Klein–Gordon levels of a spinless particle in the Tietz potential, from both sides

In the continuum in three dimensions (ħ = c = 1, unit mass), (E − V)²ψ = (1 − ∇²)ψ with V = −0.45/(r(1 + 0.02r)²). The less singular solution is taken at r = 0. Bound the lowest positive E for ℓ = 0, ℓ = 1 and ℓ = 2. Errors are relative to the binding energy 1 − E.

Bounds are rounded outwards (lower ones down, upper ones up). Errors come from the printed numbers.

In each sector, and for any φ(r), completing a square gives 1 − ∇² ≥ M = 1 + φ′ + (2ℓ + 2)φ/r − φ². A solution needs (E − V)² ≥ M somewhere, and V ≤ 0, so E ≥ inf L with L = V + √M. From above, a trial energy E < 1 is at or above the level once ⟨(E − V)²⟩ ≥ 1 + ⟨p²⟩ in some state, so any reduced radial function u gives E ≤ ⟨V⟩ + √(1 + ⟨p²⟩ − ⟨V²⟩ + ⟨V⟩²). From a simple start, and with coefficients from convex optimization, each step adds the term that does best and can be rounded and proved in interval arithmetic, with near ties going to the shorter formula. A few of the others, picked by rank, are compared with it, using unrounded and uncertified optima. The tables give L at a few radii, the lower bound's error, and the time to round and prove it. Errors are measured from the middle of a validated node count's interval.

Take ℓ = 0. As V ≥ −0.45/r, N = ½ + √(0.25 − 0.2025) ≈ 0.717945 gives E ≥ N/√(N² + 0.2025) ≥ 0.847 (13%).
1. With φ = 0.29/r + 0.517, M = 0.2059/r² + 0.73414/r + 0.732711 and L ≥ 0.8559, tightest at r ≈ 0.34 and ∞.
2. Adding r/(5 + r) removes 83% of the error. That gain would be 95% as large with e^(−0.2r) and 38% with e^(−r). With φ = 0.2821/r + 0.535 − 0.03r/(5 + r), M = 0.20251959/r² + 0.768153/r + 0.713775 − 0.073074/(5 + r) + 0.0321r/(5 + r) + 0.03r/(5 + r)² − 0.0009r²/(5 + r)² and L ≥ 0.8629, tightest at r ≈ 1.2.
3. Adding r e^(−0.2r) removes 94% of the error. That gain would be 97% as large with r/(25 + r²) and 40% with r/(0.5 + r). With φ = 0.28206/r + 0.5304 − 0.0273r/(5 + r) + 0.00455r e^(−0.2r), φ′ + 2φ/r = 0.28206/r² + 1.0608/r − 0.0273(15 + 2r)/(5 + r)² + 0.00091(15 − r)e^(−0.2r) and L ≥ 0.86422, tightest at r ≈ 0.18 and 2.3.
4. Adding e^(−0.2r) removes 40% of the error. That gain would be 87% as large with r/√(4 + r²) and 7.1% with r e^(−5r). With φ = 0.282056/r + 0.542 − 0.039r/(5 + r) + 0.0042r e^(−0.2r) − 0.01134e^(−0.2r), φ′ + 2φ/r = 0.282056/r² + 1.084/r − 0.039(15 + 2r)/(5 + r)² + 0.00084(15 − r)e^(−0.2r) + 0.002268(r − 10)e^(−0.2r)/r and L ≥ 0.864252, tightest at r ≈ 0.60 and 3.2.
A node count gives 0.86429968 < E < 0.86429969.
step | L(0.1) | L(0.66) | L(1.7) | L(3.5) | L(7) | error | time
1 | 0.8718 | 0.8582 | 0.8641 | 0.8671 | 0.8680 | 6.2% | 50 ms
2 | 0.8690 | 0.8636 | 0.8633 | 0.8653 | 0.8678 | 1.0% | 0.1 s
3 | 0.864228 | 0.864251 | 0.864235 | 0.864302 | 0.86544 | 0.059% | 0.3 s
4 | 0.864457 | 0.864253 | 0.864289 | 0.864259 | 0.864910 | 0.035% | 0.3 s
u = r e^(−0.65r) has ⟨p²⟩ = 0.4225, ⟨V⟩ ≈ −0.2757 and ⟨V²⟩ ≈ 0.1613, so the root is about 1.1564 and E ≤ 0.881 (12%). u = r^0.72 e^(−0.53r) has ⟨p²⟩ ≈ 0.63840909, ⟨V⟩ ≈ −0.31439549 and ⟨V²⟩ ≈ 0.34792302, so the root is about 1.17869869 and E ≤ 0.8643032 (0.0026%). The Schrödinger level, near 0.9151 with its rest mass, is too high by about 37%.

Take ℓ = 1. As V ≥ −0.45/r, N = ½ + √(2.25 − 0.2025) ≈ 1.93091 gives E ≥ N/√(N² + 0.2025) ≥ 0.9739 (108%).
1. With φ = 0.4/r + 0.173, M = 1.04/r² + 0.5536/r + 0.970071 and L ≥ 0.9848, tightest at r ≈ 5.8 and ∞.
2. Adding 1/(50 + r) removes 99.8% of the error. That gain would be 99% as large with e^(−0.02r). With φ = 0.071/r + 0.1425 + 4.1354/(50 + r), M = 0.207959/r² + 0.549765/r + 0.97969375 + 15.9543732/(r(50 + r)) − 1.178589/(50 + r) − 21.23693316/(50 + r)² and L ≥ 0.9874711, tightest at r ≈ 4.1 and 14.
3. Adding r e^(−0.05r) removes 96% of the error. That gain would be 99% as large with e^(−0.02r). With φ = 0.069092/r + 0.1461 + 3.9922/(50 + r) − 0.0001692r e^(−0.05r), φ′ + 4φ/r = 0.207276/r² + 0.5844/r + 3.9922(200 + 3r)/(r(50 + r)²) + 0.00000846(r − 100)e^(−0.05r) and L ≥ 0.98747743, tightest at r ≈ 5.9 and 16.
A node count gives 0.987477726 < E < 0.987477728.
step | L(3) | L(6.2) | L(11) | L(17) | L(30) | error | time
1 | 0.9935 | 0.9849 | 0.9869 | 0.9884 | 0.9890 | 21% | 50 ms
2 | 0.9874820 | 0.9874753 | 0.9874727 | 0.9874746 | 0.9875425 | 0.053% | 0.1 s
3 | 0.98747819 | 0.98747744 | 0.98747756 | 0.98747747 | 0.98748391 | 0.0024% | 0.3 s
u = r² e^(−0.22r) has ⟨p²⟩ = 0.0484, ⟨V⟩ ≈ −0.0360280 and ⟨V²⟩ ≈ 0.0020442, so the root is about 1.0235496 and E ≤ 0.987522 (0.35%). u = r^1.86 e^(−0.203r) has ⟨p²⟩ ≈ 0.04773180, ⟨V⟩ ≈ −0.03570850 and ⟨V²⟩ ≈ 0.00208663, so the root is about 1.02319122 and E ≤ 0.9874828 (0.041%).

Take ℓ = 2. As V ≥ −0.45/r, N = ½ + √(6.25 − 0.2025) ≈ 2.95917 gives E ≥ N/√(N² + 0.2025) ≥ 0.9886 (745%).
1. With φ = 1.3/r + 0.065, M = 4.81/r² + 0.221/r + 0.995775 and L ≥ 0.99786, tightest at r ≈ 18 and ∞.
2. Adding r/(50 + r) removes 99% of the error. That gain would be 98% as large with 1/(100 + r). With φ = 0.06/r + 0.1463 − 0.1041r/(50 + r), M = 0.2964/r² + 0.860244/r + 0.97859631 − 0.716208/(50 + r) + 0.03045966r/(50 + r) + 0.1041r/(50 + r)² − 0.01083681r²/(50 + r)² and L ≥ 0.9986459, tightest at r ≈ 39.
3. Adding e^(−0.01r) removes 98% of the error. That gain would be 95% as large with r/(100 + r). With φ = 0.04084/r + 0.164 − 0.120306r/(50 + r) − 0.0148556e^(−0.01r), φ′ + 6φ/r = 0.2042/r² + 0.984/r − 0.240612(175 + 3r)/(50 + r)² + 0.000148556(r − 600)e^(−0.01r)/r and L ≥ 0.998650117, tightest at r ≈ 18 and 45.
A node count gives 0.9986501903 < E < 0.9986501904.
step | L(10) | L(19) | L(31) | L(48) | L(80) | error | time
1 | 1.00121 | 0.99788 | 0.99842 | 0.99879 | 0.99881 | 59% | 50 ms
2 | 0.9986591 | 0.9986493 | 0.9986473 | 0.9986480 | 0.9986776 | 0.32% | 0.1 s
3 | 0.998650479 | 0.998650119 | 0.998650148 | 0.998650123 | 0.99865122 | 0.0054% | 0.3 s
u = r³ e^(−0.11r) has ⟨p²⟩ = 0.0121, ⟨V⟩ ≈ −0.0073163 and ⟨V²⟩ ≈ 0.0000865, so the root is about 1.0060154 and E ≤ 0.998700 (3.7%). u = r^2.48 e^(−0.0898r) has ⟨p²⟩ ≈ 0.01188980, ⟨V⟩ ≈ −0.00724761 and ⟨V²⟩ ≈ 0.00009418, so the root is about 1.00590663 and E ≤ 0.9986591 (0.66%).

Without the node counts, the best bounds above put the steps from one of these levels to the next between 0.123174 and 0.123231, and between 0.011167 and 0.011182.